An exciton in a polarizable monolayer

The Rytova–Keldysh attraction with screening length r₀ = 2 is v = ∫₀^∞ e^(−t) dt/√(r² + 4t²). In excitonic units the relative motion in the continuum plane has H = −½∇² + V, with V = −v. Enclose E, the third level with angular momentum m = 0.

Bounds are rounded outwards (lower ones down, upper ones up), and coefficients so as to lower each tangent and raise the parabola. Gaps and percentages come from the printed numbers.

Near 0, v ≈ 0.5 ln(2.246/r) + 0.25r, and far out v ≈ 1/r − 4/r³. Since V ≥ −1/r, the Coulomb level with two nodes, n = 5/2, gives E ≥ −1²/(2·2.5²) = −2/25. V is convex in 1/r, so it lies above its tangent at r = 7.4, −0.0106 − 0.8713/r. Hence E ≥ −0.0106 − 0.8713²/(2·2.5²) ≥ −0.0714. V is concave in r², so it lies below the parabola −0.05715 + 0.00002799r² that touches at r = 26. Its frequency is ω = √0.00005598, so E ≤ −0.05715 + 5ω ≤ −0.01974.

Some values, each from the unrounded v:
r | r·v | V | tangent | parabola
0.4 | 0.379 | −0.949 | −2.19 | −0.0571
1 | 0.592 | −0.592 | −0.882 | −0.0571
4 | 0.881 | −0.220 | −0.228 | −0.0567
7 | 0.945 | −0.135 | −0.135 | −0.0558
10 | 0.968 | −0.0968 | −0.0977 | −0.0544
20 | 0.991 | −0.0495 | −0.0542 | −0.0460
40 | 0.998 | −0.0249 | −0.0324 | −0.0124
70 | 0.999 | −0.0143 | −0.0230 | 0.0800

Temple's E ≥ ⟨H⟩ − variance/(ρ − ⟨H⟩) needs a floor ρ under all but three levels of m = 0. The tangent at r = 13, with n = 7/2, gives −0.00273 − 0.9445²/(2·3.5²) ≥ −0.03915. That is used as ρ.

Lehmann's and Ritz's bounds from (1 + αr)exp(−αr), with a geometric sequence of α chosen afresh in each row. The moments (uncertified) are Ritz's, and the variance is that of the mixture with the highest Temple bound. Gaps are relative to the binding at the best upper bound.
functions | first α | ratio | ⟨r⟩ | ⟨v⟩ | variance | lower | upper | gap/binding | seconds, given the α
3 | 0.15 | 2 | 18.5 | 0.0694 | 1.1e-4 | −0.060 | −0.048 | 0.23 | 0.04
4 | 0.2 | 1.5 | 15.7 | 0.0869 | 9.3e-5 | −0.0588 | −0.0505 | 0.16 | 0.03
5 | 0.2 | 1.5 | 15.3 | 0.0888 | 6.6e-5 | −0.0560 | −0.0507 | 0.10 | 0.03
7 | 0.2 | 1.5 | 14.9 | 0.0905 | 2.8e-5 | −0.0529 | −0.0509 | 0.039 | 0.04
10 | 0.1 | 1.5 | 14.5 | 0.0909 | 5.9e-6 | −0.05161 | −0.05112 | 0.0096 | 0.05
14 | 0.1 | 1.5 | 14.5 | 0.0909 | 2.8e-7 | −0.051148 | −0.051124 | 4.7e-4 | 0.06
19 | 0.1 | 1.5 | 14.5 | 0.0909 | 5.0e-8 | −0.0511283 | −0.0511241 | 8.2e-5 | 0.1

So −0.0511283 ≤ E ≤ −0.0511241. Half of the variance comes from r < 8.6 with three functions, and from r < 33 with 19. Relative to the binding energy, the earlier lower bounds fall short of the best upper one by 56% (Coulomb) and 40% (tangent). With reduced mass 0.2 and mean permittivity 3, the units are 0.794 nm and 605 meV, and the binding is about 30.9 meV.

Some low levels:
m, level | tangent | parabola | lower | upper
0, 1 | −0.4776 | −0.2527 | −0.374643 | −0.374614
1, 1 | −0.1547 | −0.102 | −0.141609 | −0.141606
0, 2 | −0.1547 | −0.0517 | −0.108701 | −0.108680
2, 1 | −0.0714 | −0.0517 | −0.068674 | −0.068672
1, 2 | −0.0714 | −0.0303 | −0.061491 | −0.061490
0, 3 | −0.0714 | −0.01974 | −0.051129 | −0.051124
So 2p lies at least 0.0329 below 2s, with which 1/r makes it degenerate. The first two s levels' upper bounds give binding energies in the ratio 3.4, against 9 for 1/r.